Three particles on a line with contact forces, of masses 2, 1 and ∞

In the 1D continuum (ħ = 1), three particles with masses 2, 1 and ∞ have
H = p₁²/4 + p₂²/2 − δ(x₁₂) − 2δ(x₁₃) − 4δ(x₂₃).
E is the bottom of the spectrum, with particle 3 fixed. Here xᵢⱼ = xᵢ − xⱼ.

Final and intermediate bounds are rounded outwards (lower ones down, upper ones up). Percentage gaps come from the printed bounds.

1. Pairs. If the momentum k is conjugate to a separation x, the lowest level of ak² − gδ(x) is −g²/(4a). A sum of such terms is at least the sum of their minima, and repulsions can be dropped. If each particle splits its kinetic energy equally among its pairs, they get a = 3/8, 1/8, 1/4, and E ≥ −(1/(3/8) + 4/(1/8) + 16/(1/4))/4 = −74/3 ≥ −24.67.

2. Better shares. Each of these momenta is conjugate to its pair's separation, and is squared using p₃ as a name for −p₁ − p₂:
k₁₂ = p₁/2 − p₂/2, k₁₂² = p₁²/2 + p₂²/2 − p₃²/4
k₁₃ = 0.9p₁ − p₃/10, k₁₃² = 0.9p₁² − 0.09p₂² + p₃²/10
k₂₃ = 0.96p₂ − p₃/25, k₂₃² = −0.0384p₁² + 0.96p₂² + p₃²/25
The kinetic energy is at least 0.158k₁₂² + 0.209k₁₃² + 0.458k₂₃², term by term:
p₁²: (1/2)·0.158 + 0.9·0.209 − 0.0384·0.458 ≤ 1/4
p₂²: (1/2)·0.158 − 0.09·0.209 + 0.96·0.458 ≤ 1/2
p₃²: −(1/4)·0.158 + 0.1·0.209 + 0.04·0.458 ≤ 0
So E ≥ −(1/0.158 + 4/0.209 + 16/0.458)/4 ≥ −15.11.

3. Local energy. The kinks of ψ = exp(−(2/3)(|x₁₂| + 6|x₁₃| + 6|x₂₃|)) cancel every δ. With the particles in a given order, ψ decays along each gap at a rate that sums the coefficients across it. Let Q = Σ (change of rate at a particle)²/(its mass). With rates in units of 2/3, Hψ/ψ = −(2/9)Q. Up to symmetry the orders are
123: rates 7, 12; Q = 7²/2 + 5² = 99/2
132: rates 7, 7; Q = 7²/2 + 7² = 147/2
213: rates 7, 12; Q = 7² + 5²/2 = 123/2
By Barta's inequality the worst order, 132, gives E ≥ −(2/9)·(147/2) = −49/3 ≥ −16.34.

4. The same ψ as a trial state. An order's weight is its relative multiplicity (1 unless marked) over the product of its rates:
Σ weights = 1/84 + 1/49 + 1/84 = 13/294 ≤ 0.044218,
Σ weights·Q = (99/2)/84 + (147/2)/49 + (123/2)/84 = 79/28 ≥ 2.8214,
so E ≤ −(2/9)·2.8214/0.044218 ≤ −14.17.

Result: −15.11 ≤ E ≤ −14.17. Relative to the trial state's total binding, 14.17, the gaps are 74.1% (equal shares), 6.6% (tuned shares) and 15.3% (local energy). Orders equivalent to 132 hold 46.2% of ψ².

The same argument bounds each pair of fragments. Their largest Q add up to one of these values, each shown for one split:
23 and 1: 6² = 36
13 and 2: 6²/2 = 18
12 and 3: 1²/2 + 1² = 3/2
So the break-up threshold is at least −(2/9)·36 = −8, and the cluster is bound by at least 6.17.

Second case. Three particles with masses 1, 2 and ∞ have
H = p₁²/2 + p₂²/4 − 6δ(x₁₂) − δ(x₁₃) − 4δ(x₂₃).

1. Pairs. If each particle splits its kinetic energy equally among its pairs, they get a = 3/8, 1/4, 1/8, and E ≥ −(36/(3/8) + 1/(1/4) + 16/(1/8))/4 = −57.

2. Better shares. Each of these momenta is conjugate to its pair's separation, and is squared using p₃ as a name for −p₁ − p₂:
k₁₂ = 0.8p₁ − p₂/5, k₁₂² = 0.8p₁² + p₂²/5 − 0.16p₃²
k₁₃ = 0.9p₁ − p₃/10, k₁₃² = 0.9p₁² − 0.09p₂² + p₃²/10
k₂₃ = 5p₂/8 − 3p₃/8, k₂₃² = −15p₁²/64 + 5p₂²/8 + 3p₃²/8
The kinetic energy is at least 0.587k₁₂² + 0.0923k₁₃² + 0.225k₂₃², term by term:
p₁²: 0.8·0.587 + 0.9·0.0923 − (15/64)·0.225 ≤ 1/2
p₂²: 0.2·0.587 − 0.09·0.0923 + (5/8)·0.225 ≤ 1/4
p₃²: −0.16·0.587 + 0.1·0.0923 + (3/8)·0.225 ≤ 0
So E ≥ −(36/0.587 + 1/0.0923 + 16/0.225)/4 ≥ −35.82.

3. Local energy. The kinks of ψ = exp(−(4|x₁₂| + |x₁₃| + 8|x₂₃|)) cancel every δ. With rates in units of 1, Hψ/ψ = −(1/2)Q. Up to symmetry the orders are
123: rates 5, 9; Q = 5² + 4²/2 = 33
132: rates 5, 12; Q = 5² + 12²/2 = 97
213: rates 12, 9; Q = 12²/2 + 3² = 81
By Barta's inequality the worst order, 132, gives E ≥ −(1/2)·97 = −48.5.

4. The same ψ as a trial state.
Σ weights = 1/45 + 1/60 + 1/108 = 13/270 ≤ 0.048149,
Σ weights·Q = 33/45 + 97/60 + 81/108 = 3.1,
so E ≤ −(1/2)·3.1/0.048149 ≤ −32.19.

Result: −35.82 ≤ E ≤ −32.19. Relative to the trial state's total binding, 32.19, the gaps are 77.1% (equal shares), 11.3% (tuned shares) and 50.7% (local energy). Orders equivalent to 132 hold 34.6% of ψ², and those equivalent to 123, with the largest weight, hold 46.2%.

The same argument bounds each pair of fragments. Their largest Q add up to one of these values, each shown for one split:
23 and 1: 8²/2 = 32
13 and 2: 1² = 1
12 and 3: 4² + 4²/2 = 24
So the break-up threshold is at least −(1/2)·32 = −16, and the cluster is bound by at least 16.19.

Third case. Three particles with masses 2, 1 and ∞ have
H = p₁²/4 + p₂²/2 − δ(x₁₂) − 4δ(x₁₃) − 4δ(x₂₃).

1. Pairs. If each particle splits its kinetic energy equally among its pairs, they get a = 3/8, 1/8, 1/4, and E ≥ −(1/(3/8) + 16/(1/8) + 16/(1/4))/4 = −146/3 ≥ −48.67.

2. Better shares. Each of these momenta is conjugate to its pair's separation, and is squared using p₃ as a name for −p₁ − p₂:
k₁₂ = p₁/4 − 3p₂/4, k₁₂² = p₁²/4 + 3p₂²/4 − 3p₃²/16
k₁₃ = 0.9p₁ − p₃/10, k₁₃² = 0.9p₁² − 0.09p₂² + p₃²/10
k₂₃ = p₂, k₂₃² = p₂²
The kinetic energy is at least 4k₁₂²/31 + 15k₁₃²/62 + 0.425k₂₃², term by term:
p₁²: (1/4)(4/31) + 0.9·(15/62) = 1/4
p₂²: (3/4)(4/31) − 0.09·(15/62) + 0.425 = 1/2
p₃²: −(3/16)(4/31) + 0.1·(15/62) = 0
So E ≥ −(1/(4/31) + 16/(15/62) + 16/0.425)/4 ≥ −27.89.

3. Local energy. The kinks of ψ = exp(−(2/3)(|x₁₂| + 12|x₁₃| + 6|x₂₃|)) cancel every δ. With rates in units of 2/3, Hψ/ψ = −(2/9)Q. Up to symmetry the orders are
123: rates 13, 18; Q = 13²/2 + 5² = 219/2
132: rates 13, 7; Q = 13²/2 + 7² = 267/2
213: rates 7, 18; Q = 7² + 11²/2 = 219/2
By Barta's inequality the worst order, 132, gives E ≥ −(2/9)·(267/2) = −89/3 ≥ −29.67.

4. The same ψ as a trial state.
Σ weights = 1/234 + 1/91 + 1/126 = 19/819 ≤ 0.023200,
Σ weights·Q = (219/2)/234 + (267/2)/91 + (219/2)/126 = 1531/546 ≥ 2.8040,
so E ≤ −(2/9)·2.8040/0.023200 = −7010/261 ≤ −26.85.

Result: −27.89 ≤ E ≤ −26.85. Relative to the trial state's total binding, 26.85, the gaps are 81.3% (equal shares), 3.9% (tuned shares) and 10.5% (local energy). Orders equivalent to 132 hold 47.4% of ψ².

The same argument bounds each pair of fragments. Their largest Q add up to one of these values, each shown for one split:
23 and 1: 6² = 36
13 and 2: 12²/2 = 72
12 and 3: 1²/2 + 1² = 3/2
So the break-up threshold is at least −(2/9)·72 = −16, and the cluster is bound by at least 10.85.